A particle in a convex heptagon

The vertices are A(1, 0), B(7, 0), C(10, 2), D(8, 4), E(4, 5), F(0, 3) and G(0, 1). Bound the lowest eigenvalue λ of the continuum −∇² with hard walls.

Bounds are rounded outwards (lower ones down, upper ones up), and mean energies are rounded up. Gaps and errors come from the printed bounds.

Each side has a linear function d that vanishes on it, and a point's distance from it is d/|∇d|.

side | function | length | value at (4, 2) | length/distance
AB | d₁ = y | 6 | 2 | 3
BC | d₂ = 3y + 14 − 2x | √13 | 12 | 13/12
CD | d₃ = 12 − x − y | 2√2 | 6 | 2/3
DE | d₄ = 24 − x − 4y | √17 | 12 | 17/12
EF | d₅ = x + 6 − 2y | 2√5 | 6 | 5/3
FG | d₆ = x | 2 | 4 | 1/2
GA | d₇ = x + y − 1 | √2 | 5 | 2/5

The area is S = 36.5, the perimeter P = 24.443, and the last column adds up to Q = 8.7333. As 6d₁ + d₄ + d₅ = 30, the inradius is R ≤ 30/(6 + √17 + √5) ≤ 2.428. With j = 2.4048255… the first zero of J₀, the classical inequalities for convex regions give:

name | inequality | bound
Hersch | λ ≥ (π/2R)² | 0.4185
Makai | λ ≥ (πP/4S)² | 0.2766
Faber–Krahn | λ ≥ πj²/S | 0.4977
Pólya–Szegő | λ ≤ j²Q/2S | 0.6919
Pólya | λ ≤ (πP/2S)² | 1.107

Next, |∇ψ|² = (7/88)(∂xψ + 3∂yψ)² + (2/33)(3∂xψ − 2∂yψ)² + (1/24)(3∂xψ + ∂yψ)². The longest chords in these directions are (5/3)×(1, 3) (between E and (7/3, 0)), (13/7)×(3, −2) (between B and (10/7, 26/7)) and (11/4)×(3, 1) (between G and (33/4, 15/4)). On a chord t×v, the squared derivative along v costs at least π²/t², so λ ≥ π²(63/2200 + 98/5577 + 2/363) ≥ 0.5104.

Barta's bound is the infimum of −∇²φ/φ for a positive φ. With φ = d₁^0.6 d₂^0.4 d₃^0.6 d₄^0.4 d₅^0.7 d₆^0.5 d₇^0.5 that ratio is

0.24/d₁² + 3.12/d₂² + 0.48/d₃² + 4.08/d₄² + 1.05/d₅² + 0.25/d₆² + 0.5/d₇² − 1.44/(d₁d₂) + 0.72/(d₁d₃) + 1.92/(d₁d₄) + 1.68/(d₁d₅) − 0.6/(d₁d₇) + 0.48/(d₂d₃) + 3.2/(d₂d₄) + 4.48/(d₂d₅) + 0.8/(d₂d₆) − 0.4/(d₂d₇) − 2.4/(d₃d₄) − 0.84/(d₃d₅) + 0.6/(d₃d₆) + 1.2/(d₃d₇) − 3.92/(d₄d₅) + 0.4/(d₄d₆) + 2/(d₄d₇) − 0.7/(d₅d₆) + 0.7/(d₅d₇) − 0.5/(d₆d₇).

Exact Bernstein coefficients on 20 triangles show it to be at least 0.393. At (4.4, 2.7), where d = (2.7, 13.3, 4.9, 8.8, 5, 4.4, 6.1), it is 0.3946. This bound is below Faber–Krahn's.

Crouzeix–Raviart elements prove λ₂ ≥ 1.09, so Temple's bound is mean − variance/(1.09 − mean). The trial states are d₁d₂d₃d₄d₅d₆d₇ times a polynomial. The mean energy and variance below belong to the polynomial that is best for Temple, and Rayleigh's upper bound has its own.

degree | terms | mean | variance | Temple | Rayleigh | gap/Rayleigh | time
0 | 1 | 0.67112 | 0.24735 | 0.0806 | 0.67112 | 88% | 5 ms
1 | 3 | 0.6777 | 0.18366 | 0.2322 | 0.6572 | 65% | 6 ms
2 | 6 | 0.6589 | 0.12572 | 0.3672 | 0.6366 | 42% | 8 ms
4 | 15 | 0.6553 | 0.0910 | 0.4459 | 0.6306 | 29% | 10 ms
6 | 28 | 0.6529 | 0.07191 | 0.4883 | 0.6289 | 22% | 20 ms
8 | 45 | 0.65382 | 0.0599 | 0.5164 | 0.62819 | 18% | 30 ms

Lehmann–Goerisch with 1011 quintic finite-element functions gives 0.6276735 ≤ λ ≤ 0.6276741. Measured from the latter, Temple's error at degree 8 is about 220 times Rayleigh's. At D, with 149.0°, ψ grows as r^1.21, but these polynomials as r².